Closing an energy window from both sides: the valence electrons of AsO⁺ at 3.25 Å

AsO⁺, with its nuclei 3.25 Å apart along z. We keep 10 electrons in 8 localized RHF/def2-TZVP orbitals, and freeze the other 30. Filled in the mean field: 1 = pz(As), 2 = s(O), 3 = s(As), 4 = px(O), 5 = py(O). Empty: 6 = px(As), 7 = py(As), 8 = pz(O).

H = Σ h_pq E_pq + ½ Σ (pq|rs)(E_pq E_rs − δ_qr E_ps), where E_pq = a_p†a_q + b_p†b_q, and a and b annihilate up and down electrons. Our bounds are for this finite model, defined by these rounded integrals, with h_pq = h_qp, (pq|rs) = (qp|rs) = (rs|pq) and all others zero. Repulsion integrals under 2 were replaced by their mean field. All energies are in millihartree.
h11 = −2816, h22 = −5643, h33 = −3223, h44 = −4964, h55 = −4964, h66 = −2657, h77 = −2657, h88 = −4989, h12 = −65, h13 = −191, h18 = 199, h23 = −5, h28 = 80, h38 = 14, h46 = 68, h57 = 68
(11|11) = 406, (11|22) = 177, (11|33) = 415, (11|44) = 175, (11|55) = 175, (11|66) = 352, (11|77) = 352, (11|88) = 183, (22|22) = 800, (22|33) = 164, (22|44) = 769, (22|55) = 769, (22|66) = 157, (22|77) = 157, (22|88) = 769, (33|33) = 466, (33|44) = 162, (33|55) = 162, (33|66) = 400, (33|77) = 400, (33|88) = 169, (44|44) = 795, (44|55) = 716, (44|66) = 156, (44|77) = 156, (44|88) = 718, (55|55) = 795, (55|66) = 156, (55|77) = 156, (55|88) = 718, (66|66) = 386, (66|77) = 342, (66|88) = 161, (77|77) = 386, (77|88) = 161, (88|88) = 797
(13|13) = 92, (16|16) = 23, (17|17) = 23, (18|18) = 7, (24|24) = 156, (25|25) = 156, (28|28) = 154, (36|36) = 83, (37|37) = 83, (45|45) = 39, (48|48) = 40, (58|58) = 40, (67|67) = 22
(11|12) = −4, (11|18) = 22, (11|28) = −22, (11|38) = 6, (11|46) = 4, (11|57) = 4, (22|12) = 10, (22|13) = 33, (22|18) = −49, (22|28) = −2, (22|38) = −7, (22|46) = −18, (22|57) = −18, (33|12) = −6, (33|18) = 25, (33|28) = −18, (33|38) = 9, (33|46) = 5, (33|57) = 5, (44|12) = 9, (44|13) = 32, (44|18) = −45, (44|38) = −7, (44|46) = −19, (44|57) = −17, (55|12) = 9, (55|13) = 32, (55|18) = −45, (55|38) = −7, (55|46) = −17, (55|57) = −19, (66|12) = −4, (66|18) = 19, (66|28) = −16, (66|38) = 7, (66|46) = 4, (66|57) = 4, (77|12) = −4, (77|18) = 19, (77|28) = −16, (77|38) = 7, (77|46) = 4, (77|57) = 4, (88|12) = 10, (88|13) = 34, (88|18) = −51, (88|28) = 2, (88|38) = −8, (88|46) = −16, (88|57) = −16
(12|13) = 2, (12|18) = −2, (12|28) = −12, (13|18) = −4, (13|23) = −3, (13|28) = −7, (13|38) = 9, (14|24) = 2, (14|48) = −3, (15|25) = 2, (15|58) = −3, (16|24) = 2, (16|68) = 2, (17|25) = 2, (17|78) = 2, (18|28) = 3, (18|46) = 2, (18|57) = 2, (23|28) = −2, (24|26) = −5, (24|36) = 3, (25|27) = −5, (25|37) = 3, (34|36) = 2, (35|37) = 2, (36|68) = 2, (37|78) = 2

We want a narrow window on the energy E of the lowest singlet. Is the lower bound or the trial state more at fault? The variational 2-RDM (two-electron reduced density matrix) lower bound, or bootstrap, is a semidefinite program. Its unknowns are the one- and two-body moments (expectation values), and it minimizes ⟨H⟩ under conditions that the true state meets. The moments that it finds, the minimizer, need not be those of any state. They can be taken real, and averaged over spin rotations and the changes of orbitals' signs that leave H unchanged. We start with the sum rules ⟨N⟩ = 10, ⟨E_pq N⟩ = 10⟨E_pq⟩ and ⟨S²⟩ = 0, and with ⟨O†O⟩ ≥ 0 for every O that removes two electrons (the P condition), adds two (Q) or moves one (G). At each step we try further conditions, going on to larger ones, up to a limit, if none gains much. We shortlist them by their results, and from that list keep the cheapest that gains at least three quarters as much as the best. We then try some larger trial states, and take the smallest that would gain more than that condition did. As if full CI were out of reach, we allow at most 999 coefficients.

For orbital 1, say, α1 = a1†a1, β1 = b1†b1, α1′ = 1 − α1, n1 = E11, m1 = 2 − n1, q1 = n1 − 1, S1 is its spin, and z1 and s1 project on zero and single occupation. A configuration lists the number of electrons in each orbital. The upper bound comes from a cheap configuration-interaction (CI) trial state, here CI in the configurations 12211111, 02211112, 12212101, 12221011, 22211110, 22111111, 21211111, 12201211 and 12210121, at −26281.553. Its main configurations, with their weights rounded down, are 02211112 82.8%, 12211111 8.4%, 12212101 4.3%, 12221011 4.3%, 22211110 0.11%. We start from the minimizer's likeliest configuration, and add others, now and later, in order of their gains in perturbation theory. Numbers are computed in floating point unless they are called proved. Proved bounds are rounded outwards. Unproved energies and gains can be off by 1 in their last digit, as we round them so that they add up. Working uses the printed numbers, an expectation value given without working uses the unrounded moments, and a 0 may be a small number rounded.

Step 1. P, Q and G give −26321.055, which leaves a gap of 39.502. We show a few of the moments, rounded, in units of 10⁻⁴. We mostly pick ones that differ a lot from the trial state's, or that a test below depends on.
moment | meaning | trial state | minimizer
q1 | excess electrons in pz(As) | −8271 | −1220
q8 | excess electrons in pz(O) | 8271 | 1310
z4 | px(O) empty | 0 | 2
m4m5 | holes in px(O) times holes in py(O) | 9138 | 3445
S1·S8 | spin correlation of pz(As) and pz(O) | −1043 | −5741
E63² | a pair from s(As) to px(As) | 0 | −712
E73² | a pair from s(As) to py(As) | 0 | −712
Against the trial state, the minimizer changes the terms of H that move no electrons by −6.53. Among the others, it saves most on moving a pair from s(As) to px(As) (−5.91), then a pair from s(As) to py(As) (−5.91), then a pair from s(As) to pz(As) (−3.92).

Erdahl's T1 condition is ⟨O†O + OO†⟩ ≥ 0 for any sum O of products of three annihilators. The three-body terms cancel. T2 is like T1, but for products of a creator followed by two annihilators. The negative eigenvalues of the whole T1 matrix, over spin orbitals, add up to −15806 in those units, with most weight on products of the orbitals 678 (11%), 145 (10%), 167 (7%) and 458 (7%). Those of T2 add up to −79957, led by 6†45 (2%), 7†45 (2%), 4†67 (2%) and 5†67 (2%).

To find the numbered tests, we scan thousands of simple inequalities at the minimizer, and pick a few that it breaks, favouring short ones with a large estimated gain.

(1) X = m4 + m5 − 1, or 3 less the electrons in px(O) and py(O), takes integer values, so X² ≥ X.
⟨X⟩ = ⟨m4 + m5 − 1⟩ = 6874 + 6874 − 10000 = 3748
⟨X²⟩ = ⟨1 − m4 − m5 + 2 z4 + 2 z5 + 2 m4m5⟩ = 10000 − 6874 − 6874 + 2(2) + 2(2) + 2(3445) = 3150
⟨½X(X − 1)⟩ = ½(3150) − ½(3748) = −299, which is impossible. The trial state gives 0.3.

(2) X = m4 + m5 − q8 − 1, or 4 less the electrons in px(O), py(O) and pz(O), takes integer values, so X² ≥ X.
⟨X⟩ = ⟨m4 + m5 − q8 − 1⟩ = 6874 + 6874 − 1310 − 10000 = 2438
⟨X²⟩ = ⟨2 − m4 − m5 + 2 q8 + 2 z4 + 2 z5 − s8 + 2 m4m5 − 2 m4q8 − 2 m5q8⟩ = 20000 − 6874 − 6874 + 2(1310) + 2(2) + 2(2) − 8403 + 2(3445) − 2(1536) − 2(1536) = 1223
⟨½X(X − 1)⟩ = ½(1223) − ½(2438) = −607.5, which is impossible. The trial state gives 12.

Braces limit O to some orbitals. Three sets in braces give the orbitals for each of O's three factors. Doublet or quartet limits O to that spin. We can ask that a few orbitals have a positive reduced density matrix, with only the electron numbers and spins that the other orbitals can complete. Its higher moments are new unknowns, shared with any other condition on those orbitals.
A condition's cost is its number of Lagrange multipliers: one for an equation or inequality, and r(r + 1)/2 for each spin block with r rows, which makes 6304 for P, Q and G. Its least eigenvalue is that of its matrix at the current minimizer, in the moments' units, with a row for each distinct product of operators. Its gain is the rise in the bound when we add it and solve again. A density matrix has a row for each allowed state. Higher moments are chosen to make the least eigenvalue as large as possible, even where kept conditions share them.
To search for good orbitals for a type of condition, we estimate the gains of many choices, solve with up to three of the most promising, and list the best. Other candidates may just take the orbitals of a numbered test. In all we solve with 10 conditions, and list 7.
condition | cost | least eigenvalue | gain
(2) alone | 1 | – | 8.011
(1) for every choice of orbitals | 28 | – | 1.976
(2) for every choice of orbitals | 56 | – | 8.011
T2 on {1,8}†{4,6}{5,7} | 172 | −1007 | 0.552
quartet T2 on {3,4,5,8} | 300 | −25 | 0.888
density matrices of {1,3,6}, {1,3,7}, {3,4,5} and {3,6,7} | 420 | −9.4 | 2.524
density matrix of {1,3,6,7} | 902 | −4.8 | 9.518
We keep (2) alone, and the gap falls to 31.491.

We can also lower the upper bound. The trial state has 27 coefficients, one for each spin-adapted configuration, and we try some with more.
trial state | coefficients | fall in energy
CI with a fixed number of electrons in each group of orbitals (2 in {1,8}, 2 in {2}, 2 in {3}, 2 in {4,6}, 2 in {5,7}) | 37 | 7.795
the same CI with 22011112, 11211112, 02212102, 02221012, 22212100, 22221010, 12111112, 12021211 and 12012121 added | 47 | 15.948
multireference CISD (up to two electrons moved from 02211112, 12211111 or 12212101) | 692 | 18.248
CISDT (up to three electrons moved from 02211112) | 876 | 18.223
We move to the same CI with 22011112, 11211112, 02212102, 02221012, 22212100, 22221010, 12111112, 12021211 and 12012121 added, at −26297.501, and the gap falls to 15.543.

Step 2.
moment | meaning | trial state | minimizer
q8 | excess electrons in pz(O) | 6659 | 1464
z3 | s(As) empty | 102 | 137
S1·S8 | spin correlation of pz(As) and pz(O) | −1787 | −5302
S3·S7 | spin correlation of s(As) and py(As) | 1 | 45
E81 | an electron from pz(As) to pz(O) | −3756 | −3991

The negative eigenvalues of T1 add up to −11597, led by 678 (14%), 145 (13%), 458 (8%) and 167 (8%). Those of T2 add up to −66334, led by 8†45 (2%), 1†67 (2%), 1†18 (2%) and 4†67 (2%).

(3) The spin of py(As) can couple to s(As) only while that holds one electron, and S3·S7 is −¾ in a singlet and ¼ in a triplet. So S3·S7 ≤ ¼ s3.
⟨¼ s3 − S3·S7⟩ = ¼(5) − 45 ≈ −44, which is impossible. The trial state gives 0.6.

(4) W = S3·S8 − 3 S3·S7 vanishes unless s(As) has an unpaired electron. If only orbital 8 has one too, W ≥ −¾, and if only 7 has, W ≥ −¾. If both have, W is −½ in the quartet and ½ ± ½√13 in the doublets. So, rounding down, W ≥ −(11/8) s3.
⟨(11/8) s3 + S3·S8 − 3 S3·S7⟩ = (11/8)(5) + (−55) − 3(45) ≈ −183, which is impossible. The trial state gives 4.8.

T2′ extends T2 by letting each of its two squares add its own single annihilators, on any of the same orbitals, to O.
We solve with 21 conditions, and list 9. From a long list like this one we also drop some at random, but never the best of all.
condition | cost | least eigenvalue | gain
(3) alone | 1 | – | 0.209
(4) alone | 1 | – | 0.286
density matrix of {3,7,8} | 105 | −5.7 | 0.385
T2 on {3}†{1,3}{1,4,5,6,7} | 235 | −62 | 1.333
density matrix of {1,3,6,7} | 902 | −2.0 | 1.507
density matrices of {1,3,6,7} and {2,3,6,7} | 1804 | −2.0 | 1.507
T2′ on {1,5,7,8}†{4,6}{5,7,8} | 2130 | −1155 | 0.332
T1 on {1,4,5,6,7,8} | 2695 | −714 | 0.350
T2′ on {3,4,5,8}†{1,3,8}{1,4,5,6} | 6450 | −223 | 2.289
We keep T2′ on {3,4,5,8}†{1,3,8}{1,4,5,6}, and the gap falls to 13.254.

trial state | coefficients | fall in energy
the same CI with 12222001, 21212101, 21221011, 22012102 and 22021012 added | 54 | 1.898
CI with no singly occupied orbital (DOCI) | 56 | −127.074
the same CI with 12222001, 21212101, 21221011, 22012102, 22021012, 22021210, 22012120 and 22222000 added | 57 | 2.238
CISD (up to two electrons moved from 02211112) | 376 | −1.063
The condition gained more, so the trial state stays.

Step 3.
moment | meaning | trial state | minimizer
q1 | excess electrons in pz(As) | −6463 | −2062
z3 | s(As) empty | 102 | 112
S3·S8 | spin correlation of s(As) and pz(O) | 0 | −43
S4·S7 | spin correlation of px(O) and py(As) | −3569 | −1081
E75 | an electron from py(O) to py(As) | 1302 | 2062
Against the trial state, the minimizer changes the terms of H that move no electrons by +3.57. Among the others, it saves most on moving an electron from py(O) to py(As) (−6.04), then an electron from px(O) to px(As) (−5.56), then an electron from pz(As) to pz(O) (−4.43).

The negative eigenvalues of T1 add up to −9567, led by 678 (11%), 145 (10%), 467 (5%) and 188 (4%). Those of T2 add up to −51515, led by 6†46 (2%), 7†57 (2%), 1†18 (2%) and 4†46 (2%).

(5) The spin of pz(O) can couple to s(As) only while that holds one electron. So S3·S8 ≥ −¾ s3.
⟨¾ s3 + S3·S8⟩ = ¾(10) + (−43) = −35.5, which is impossible. The trial state gives 3.8.

(6) The spin of s(As) can't pair fully with pz(As), px(O), py(O) and pz(O) at once. They have spin j ≤ 2, and its product with a spin ½ is at least −(j + 1)/2. So S3·(S1 + S4 + S5 + S8) ≥ −(3/2) s3.
⟨(3/2) s3 + S1·S3 + S3·S4 + S3·S5 + S3·S8⟩ = (3/2)(10) + (−3) + (−1) + (−4) + (−43) = −36, which is impossible. The trial state gives 2.4.

We solve with 11 conditions, and list 8.
condition | cost | least eigenvalue | gain
(5) alone | 1 | – | 0.189
(6) alone | 1 | – | 0.307
(5) for every choice of orbitals | 56 | – | 0.189
density matrix of {1,3,6,7} | 902 | −2.8 | 1.165
quartet T2 on {2,3,6,7,8} | 1275 | −26 | 0.234
density matrices of {1,3,5,7} and {1,3,6,7} | 1804 | −3.0 | 1.402
density matrices of {1,3,6,7} and {2,3,6,7} | 1804 | −2.8 | 1.165
T1 on {1,3,4,5,6,7,8} | 6958 | −486 | 0.576
We keep the density matrix of {1,3,6,7}, and the gap falls to 12.089.

trial state | coefficients | fall in energy
the same CI with 12222001, 21212101 and 21221011 added | 52 | 1.793
the same CI with 12222001, 21212101, 21221011, 22012102 and 22021012 added | 54 | 1.898
CI with at most two singly occupied orbitals | 476 | −124.889
multireference CISD (up to two electrons moved from 02211112, 12212101 or 12221011) | 663 | 2.427
We move to the same CI with 12222001, 21212101 and 21221011 added, at −26299.294, and the gap falls to 10.296.

Step 4.
moment | meaning | trial state | minimizer
q1 | excess electrons in pz(As) | −3197 | −2131
s1 | pz(As) singly occupied | 6263 | 7185
S4·S7 | spin correlation of px(O) and py(As) | −1830 | −1112
S5·S6 | spin correlation of py(O) and px(As) | −1830 | −1180
E81 | an electron from pz(As) to pz(O) | −3046 | −3764

The negative eigenvalues of T1 add up to −10216, led by 145 (9%), 678 (9%), 468 (5%) and 456 (4%). Those of T2 add up to −49760, led by 6†46 (3%), 7†57 (2%), 4†46 (2%) and 6†15 (2%).

(7) X = q1 + q8, the electrons in pz(As) and pz(O) less 2, takes integer values, so X² ≥ X.
⟨X⟩ = ⟨q1 + q8⟩ = −2131 + 2673 = 542
⟨X²⟩ = ⟨2 − s1 − s8 + 2 q1q8⟩ = 20000 − 7185 − 6814 + 2(−2892) = 217
⟨½X(X − 1)⟩ = ½(217) − ½(542) = −162.5, which is impossible. The trial state gives 42. Mixing in 162.5/204.5 ≈ 79% of the trial state would repair it, so alone it can close at most that much of the gap.

We solve with 10 conditions, and list 7.
condition | cost | least eigenvalue | gain
(7) alone | 1 | – | 0.025
density matrix of {1,8} | 15 | −23 | 0.052
density matrix of {1,4,5,8} | 902 | −2.3 | 0.626
quartet T2 on {1,2,3,6,8} | 1275 | −24 | 0.182
density matrices of {1,3,5,7} and {1,3,6,7} | 1804 | −1.2 | 0.237
T1 on {1,3,4,5,6,7,8} | 6958 | −512 | 0.487
T2 on {1,4,5,6,7}†{1,4,8}{1,5,6,7,8} | 10345 | −851 | 1.415
We keep T2 on {1,4,5,6,7}†{1,4,8}{1,5,6,7,8}, and the gap falls to 8.881.

trial state | coefficients | fall in energy
the same CI with 22021210, 22012120, 22222000, 22112101 and 22121011 added | 59 | 0.459
the same CI with 22021210, 22012120, 22222000, 22112101, 22121011, 22012102, 22021012, 20212102 and 20221012 added | 63 | 0.640
multireference CISD (up to two electrons moved from 02211112, 12212101 or 12221011) | 663 | 0.634
CISDT (up to three electrons moved from 02211112) | 876 | 0.482
The condition gained more, so the trial state stays.

Step 5.
moment | meaning | trial state | minimizer
s1 | pz(As) singly occupied | 6263 | 7183
S4·S7 | spin correlation of px(O) and py(As) | −1830 | −1047
S5·S6 | spin correlation of py(O) and px(As) | −1830 | −1080
E75 | an electron from py(O) to py(As) | 1550 | 2043
E81 | an electron from pz(As) to pz(O) | −3046 | −3625
Against the trial state, the minimizer changes the terms of H that move no electrons by +8.68. Among the others, it saves most on moving an electron from pz(As) to pz(O) (−6.67), then an electron from py(O) to py(As) (−4.45), then an electron from px(O) to px(As) (−4.31).

The negative eigenvalues of T1 add up to −861, led by 113 (11%), 377 (11%), 157 (7%) and 367 (7%). Those of T2 add up to −7911, led by 3†37 (5%), 3†35 (4%), 7†57 (4%) and 3†13 (3%).

(8) This tests the amplitude for moving an electron from pz(As) to pz(O) with the T1 operators u = a1b1a3, v = a1a3b8 and w = b1a3a8, writing (u,v) for ⟨u†v + vu†⟩.
(u,u) = ⟨α1β1α3 + α1′β1′α3′⟩ = ⟨α3′ + α1β1 − α1α3′ − β1α3′⟩ = 113 + 331 − 82 − 81 = 281
(v,v) = ⟨α1α3β8 + α1′α3′β8′⟩ = ⟨α3′ − α1α3′ + α1β8 − α3′β8⟩ = 113 − 82 + 3456 − 85 = 3402
(w,w) = ⟨β1α3α8 + β1′α3′α8′⟩ = ⟨α3′ − β1α3′ + β1α8 − α3′α8⟩ = 113 − 81 + 3456 − 93 = 3395
(u,v) = ⟨−b8†b1α1 + b8†b1α3′⟩ = −(−967) + 12 = 979
(u,w) = ⟨a8†a1β1 − a8†a1α3′⟩ = −967 − 8 = −975
(v,w) = ⟨−a1†b8†b1a8⟩ = −2891
For O = 13u − 2v + 2w, (O,O) = 169(281) + 4(3402) + 4(3395) − 52(979) + 52(−975) − 8(−2891) = −3803, which is impossible. The trial state gives 2579.

We solve with 10 conditions, and list 9.
condition | cost | least eigenvalue | gain
(8) with any coefficients | 6 | −22 | 0.010
T1 on {1}{3}{1,8} | 7 | −22 | 0.010
density matrix of {1,4,5,8} | 902 | −2.6 | 0.500
T2 on {1,3,8}†{1,3}{1,3,5,7,8} | 1407 | −70 | 0.332
density matrices of {1,3,5,8} and {1,3,6,8} | 1804 | −1.4 | 0.475
T2 on {1,3,4,5,8} | 9150 | −40 | 0.207
all of T1 | 15792 | −107 | 0.337
T2 on {1,3,4,5,6,8}†{1,3,5,6,8}{1,3,5,6,7,8} | 26250 | −90 | 0.471
T2 on {1,3,4,5,7,8} | 27531 | −119 | 0.500
We keep the density matrix of {1,4,5,8}, and the gap falls to 8.381.

trial state | coefficients | fall in energy
the same CI with 22021210 and 22012120 added | 54 | 0.255
the same CI with 22021210, 22012120, 22222000, 22112101 and 22121011 added | 59 | 0.459
the same CI with 22021210, 22012120, 22222000, 22112101, 22121011, 22012102, 22021012, 20212102 and 20221012 added | 63 | 0.640
multireference CISD (up to two electrons moved from 02211112, 12212101 or 12221011) | 663 | 0.634
We move to the same CI with 22021210, 22012120, 22222000, 22112101, 22121011, 22012102, 22021012, 20212102 and 20221012 added, at −26299.934, and the gap falls to 7.741.

We stop here, as the conditions' gains have become small next to their total so far.

These five additions cost 18600. Leaving out each addition in turn would lose 0.000, 0.643, 0.980, 1.289 and 0.500. So (2) could now be dropped. For comparison, with the last trial state, P, Q and G would leave 20.252 with all of T1 at a cost of 15792, or 16.066 with all of T2′ at a cost of 164856.

For the conditions that we kept, the Lagrange multipliers write H as a constant plus terms with nonnegative expectation values (a sum-of-squares certificate, too long to print). Rounding them and the trial state, checking in exact arithmetic and rounding the result outwards proves −26307.676 ≤ E ≤ −26299.933.
Evaluating the certificate in the trial state shows where the remaining gap is, rounded so as to add up: 0.033 in P, 1.000 in Q, 3.714 in G, 0.868 in T2′ on {3,4,5,8}†{1,3,8}{1,4,5,6}, 0.739 in the density matrix of {1,3,6,7}, 1.039 in T2 on {1,4,5,6,7}†{1,4,8}{1,5,6,7,8} and 0.348 in the density matrix of {1,4,5,8}. The other condition has under 0.001. Full CI, which is affordable here, gives −26300.246, so 0.312 of the gap is the trial state's own error.